Three different atoms in a one-dimensional trap

Atoms A, B and C of masses 2, 4 and 3 move on a continuous line, each in a harmonic trap with ħ = ω = 1. Pairs repel by gδ(x − x′), with g(AB) = 2, g(AC) = 5 and g(BC) = 3. E is the lowest level of odd parity of the internal motion, without the centre of mass's ½.

Bounds are rounded outwards (lower ones down, upper ones up). Gaps come from the printed numbers.

In mass-scaled coordinates this is a plane oscillator, where a pair of reduced mass μ makes a δ line of strength γ = g√μ: 2√(4/3) = 2.3094 for AB, 5√(6/5) = 5.4772 for AC and 3√(12/7) = 3.9279 for BC. Each ordering fills a wedge of angle φ, with cos²φ = (4/3) × (6/5)/2² = 2/5 (50.768°) for BAC, cos²φ = (4/3) × (12/7)/4² = 1/7 (67.792°) for ABC and cos²φ = (6/5) × (12/7)/3² = 8/35 (61.439°) for ACB. Free levels are 2, 2, 4, 4, 4, 4, 6, 6, …, and hard cores on all three pairs give 1 + 180°/67.792° in ABC, so 2 ≤ E ≤ 3.656.

In the free states with (1, 0) and (0, 1) quanta along and across AB, √π V = 2.3094 × [[1, 0], [0, 0]] + 5.4772 × [[2/5, 0.4899], [0.4899, 3/5]] + 3.9279 × [[1/7, −0.3499], [−0.3499, 6/7]] ≈ [[5.061, 1.309], [1.309, 6.653]], with eigenvalues 4.325 and 7.389, so first order estimates 2 + 4.325/√π = 4.440, beyond even the hard-core value.

Weinstein weakens each line by letting it act on only n Hermite modes. With G their free resolvent, each negative eigenvalue of 1/γ + G(ε) is a level lifted above ε. Take ε = 3.06 and the mode x exp(−x²/2), which leaves 1.56 for the motion across. On one line G = Γ(−0.53)/2Γ(−0.03) = 0.05238. Between lines whose directions differ by θ, √π G = Σⱼ C(2j, j) 4⁻ʲ cos²ʲ⁻¹θ (cos²θ − 2j sin²θ)/(2j + 2 − ε):
AB and AC, θ = 50.768°: √(2/5) × [−1/1.06 − (2/5)/0.94 − (3/10)/2.94 − (4/25)/4.94 − (77/1000)/6.94 + …], so the whole series gives G = −0.54262
AB and BC, θ = 67.792°: √(1/7) × [−1/1.06 − (11/14)/0.94 − (69/392)/2.94 − (25/784)/4.94 − 0.00535/6.94 + …], so G = −0.39375
AC and BC, θ = 180° − 61.439°: −√(8/35) × [−1/1.06 − (23/35)/0.94 − (12/49)/2.94 − (88/1225)/4.94 − 0.0194/6.94 + …], so G = 0.47037.
On AB, AC and BC, 1/γ + G = [[0.43301 + 0.05238, −0.54262, −0.39375], [−0.54262, 0.18257 + 0.05238, 0.47037], [−0.39375, 0.47037, 0.25459 + 0.05238]], with eigenvalues −0.256, −0.0055 and 1.29. Of two free levels under 3.06, none can stay, so E ≥ 3.06. At 3.11, [[0.528, −0.537, −0.395], [−0.537, 0.278, 0.470], [−0.395, 0.470, 0.350]] lifts one of two, too few.

Rayleigh–Ritz with polynomials in each wedge's polar coordinates gives upper bounds. Gaps are relative to the shift from 2, about 1.10.
n | trial functions | lower | upper | gap | time
1 | 6 | 3.06 | 3.45 | 35% | 80 ms
2 | 18 | 3.0962 | 3.1042 | 0.73% | 80 ms
4 | 60 | 3.09866 | 3.09901 | 0.032% | 0.11 s
8 | 126 | 3.098945 | 3.098993 | 0.0044% | 0.17 s
16 | 270 | 3.0989844 | 3.0989919 | 0.00068% | 0.34 s
32 | 432 | 3.0989905 | 3.0989919 | 0.00013% | 0.66 s
So 3.0989905 ≤ E ≤ 3.0989919. Eight modes give 2.382 without AB (whose trial ⟨V⟩ is 0.254), 2.393 without AC (whose trial ⟨V⟩ is 0.001) and 2.248 without BC (whose trial ⟨V⟩ is 0.184).

The same methods enclose the other low levels of this symmetry.
level | free | bounds (lower at n = 8) | all cores hard
second | 2 | [3.509450, 3.509531] | 1 + 180°/61.439° ≈ 3.930 in ACB
third | 4 | [4.141594, 4.141602] | 1 + 180°/50.768° ≈ 4.546 in BAC
fourth | 4 | [5.01631, 5.01649] | 3 + 180°/67.792° ≈ 5.655 in ABC
fifth | 4 | [5.42397, 5.42433] | 3 + 180°/61.439° ≈ 5.930 in ACB
sixth | 4 | [5.642153, 5.642165] | 1 + 360°/67.792° ≈ 6.310 in ABC

Scaling all couplings:
g(AB), g(AC), g(BC) | lower at n = 16 | upper
0.2, 0.5, 0.3 | 2.2199813 | 2.2199815
1, 2.5, 1.5 | 2.7733960 | 2.7733994
4, 10, 6 | 3.354988 | 3.355000
20, 50, 30 | 3.597301 | 3.597314